How much do the electrons of Xe⁴²⁺ repel?

Xe⁴²⁺ (magnesium-like xenon) has 12 electrons and a fixed nucleus, with H = Σᵢ(−½∇ᵢ² − 54/rᵢ) + W (continuum, nonrelativistic, atomic units), where W sums 1/rᵢⱼ over 66 pairs. Bound ⟨W⟩ and ⟨Σ1/rᵢ⟩ in an exact ground state, of energy E.

Bounds are rounded outwards (lower ones down, upper ones up). The gap and percentages come from the printed numbers.

The Hartree–Fock determinant [Ne] 3s² ¹S gives E ≤ −5606.7. So for any number t, a lower bound L on H + tW gives, in the ground state, t⟨W⟩ ≥ L − E ≥ L + 5606.7. Smearing the 12 electrons to Gaussians of width s lowers their repulsion, and their difference from a screening charge (charges q shaped like exp(−r²/a²)) has a positive Coulomb energy. Dropping that square gives Onsager's inequality W ≥ Σᵢu(rᵢ) − D, with u(r) = maxₛ[Σq erf(r/√(a² + s²))/r − 1/(√(2π)s)] and D = ΣΣqq′/√(π(a² + a′²)). That leaves independent electrons, whose lowest levels we add up. At t = 0, (q, a) = (1.8, 0.028), (6.7, 0.086), (3.5, 0.22) gives D ≤ 571.16 (the unrounded sum of self-energies near 46.2, 208, 22.2 and cross terms near 150, 32.1, 112). At a few radii, with one term for each Gaussian and the smeared electron's self-energy last, adding the terms as rounded:

r | best s | u(r) | screened charge 54 − ru
0.02 | 0.021 | 52 + 84 + 18 − 19 = 135 | 51.3
0.05 | 0.030 | 32.9 + 75.4 + 17.5 − 13.3 = 112.5 | 48.4
0.1 | 0.048 | 17.8 + 56.9 + 16.5 − 8.3 = 82.9 | 45.7
0.2 | 0.094 | 9.0 + 32.6 + 13.4 − 4.2 = 50.8 | 43.8
0.5 | 0.25 | 3.58 + 13.30 + 6.76 − 1.60 = 22.04 | 43.0

Lower bounds on the filled levels of −½∇² − 54/r + u are 1s² −1329.20, 2s² −284.43, 2p⁶ −276.12, 3s² −116.53, so E ≥ −5117.04 − 571.16 ≥ −5688.2. That gap, 81.5 or 1.5% of the upper bound's size, gets divided by t, so t can't be small, while a large t distorts the atom.

The ground state's kinetic energy is |E| (virial theorem), so rescaling it gives the sharper 2|E| − t⟨W⟩ ≤ 2√(|E||L|). As |E| − √(|E||L|) grows with |E| here, 5606.7 may stand for |E|. The table shows both versions.

t | L | ⟨W⟩, plain | ⟨W⟩, rescaled
−1 | −6156.0 | ≤ 550 | ≤ 537
−0.95 | −6132.0 | ≤ 553 | ≤ 541
−0.7 | −6012.4 | ≤ 580 | ≤ 570
−0.5 | −5918.2 | ≤ 623 | ≤ 615
−0.2 | −5779.2 | ≤ 863 | ≤ 856
0.5 | −5466.5 | ≥ 280 | ≥ 282
1 | −5253.2 | ≥ 353 | ≥ 359
1.5 | −5048.1 | ≥ 372 | ≥ 382
2 | −4852.0 | ≥ 377 | ≥ 390
3 | −4487.1 | ≥ 373 | ≥ 393
5 | −3893.4 | ≥ 342 | ≥ 373

At t = −1, the repulsion is gone, and L = −54²(2/2 + 8/8 + 2/18). Hence ⟨W⟩ ≤ 2(5606.7 − √(5606.7 × 6156.0))/(−1) ≤ 537.

At t = 3, with u and D multiplied by 4, (q, a) = (2, 0.032), (6.5, 0.11), (3.3, 0.34) gives 4D ≤ 1733.84 (the unrounded sum of self-energies near 199, 613, 51.1 and cross terms near 512, 87.2, 271) and, per electron, the lower bounds 1s² −1034.14, 2s² −98.08, 2p⁶ −75.50, 3s² −17.88, so H + tW ≥ −2753.20 − 1733.84 ≥ −4487.1. Hence ⟨W⟩ ≥ 2(5606.7 − √(5606.7 × 4487.1))/3 ≥ 393.

So 393 ≤ ⟨W⟩ ≤ 537, around the determinant's 528. The width is 27% of that value and 1.8 times the energy gap, and rescaling removed 17% of the plain interval. The virial theorem also gives 54⟨Σ1/rᵢ⟩ = ⟨W⟩ + 2|E|, so ⟨Σ1/rᵢ⟩ is between (393 + 11213.4)/54 ≥ 214.9 and (537 + 11376.4)/54 ≤ 220.7. The determinant has 2 × 53.50 + 2 × 12.54 + 6 × 12.49 + 2 × 5.21 ≈ 217.4, subshell by subshell. The ratio of repulsion to nuclear attraction, ⟨W⟩/(⟨W⟩ + 2|E|), lies between 0.033 and 0.046.